A Delsarte–Yudin test of 6 mutually unbiased bases in dimension 7 as a ground state of 1/r³ on ℂP⁶

N = 42 pure states of a system with 7 levels act as classical particles. Unit vectors x and y have the distance r = √(1 − |⟨x,y⟩|²). The energy E sums 1/r³ over all 861 pairs, and E₀ is its minimum. The candidate is 6 of the 8 mutually unbiased bases that are known to exist here.

Bounds are rounded outwards (lower ones down, upper ones up). Unlike other decimals, differences from a bound (also as percentages) use its printed value.

A vector is orthogonal to the 6 others of its basis, and has squared overlap 1/7 with the 35 in other bases.

With t = |⟨x,y⟩|², a pair has f(t) = 1/(1 − t)^(3/2). The zonal polynomials of ℂP⁶ are P₁ = (7t − 1)/6, P₂ = (36t² − 16t + 1)/21, P₃ = (165t³ − 135t² + 27t − 1)/56, … Decimals are calculated from unrounded values, and then rounded.
t | partners n | f | P₁ | P₂ | P₃
0 | 6 | 1 | −1/6 | 1/21 | −1/56
1/7 | 35 | 1.26014 | 0 | −9/343 | 25/2401
So E/N = ½ Σ n f = 25.0525. The candidate's structure factors S_k = 1 + Σ n P_k are S₁ = 0, S₂ = 18/49, S₃ = 1725/1372, so it's a 1-design. Any configuration's S_k are sums of squares, and for h = Σ c_k P_k,
2E/N = 42c₀ − h(1) + Σ n (f − h) + Σ_(k≥1) c_k S_k.
A bound needs h ≤ f and c₁, c₂, … ≥ 0.

Interpolating f at its own 0, 1/7, 1/7 gives Newton coefficients 1, 1.82101, 2.68971, and h = 1.30131 + 2.25616 P₁ + 1.569 P₂. It proves E₀/N ≥ 24.764, and misses the candidate by (c₂S₂)/2 ≈ 0.29.

With S₁ = 0 the 41 partners have the mean t = 5/41, so Jensen's inequality suggests a tangent there. At t = 5/41, f = 1.21541 and f′ = 2.07632, so the tangent is h = 1.25882 + 1.7797 P₁. The slack f − h = (t − 5/41)² f⁽²⁾(ξ)/2 is nonnegative, like every derivative of f. Hence E₀/N ≥ (42c₀ − h(1))/2 ≈ (42 × 1.25882 − 3.03852)/2, and
24.915 ≤ E₀/N ≤ 25.053.

These bounds differ by 0.138, which is 6.1% of the 2.28 saved over random positions. Of the slack, 83.0% comes from t = 0 and 17.0% from t = 1/7. The candidate is not a ground state: numerical descent reaches a verified E/N ≤ 24.949, which is below the candidate's E/N by 0.104, or 75% of the gap. So 24.915 ≤ E₀/N ≤ 24.949.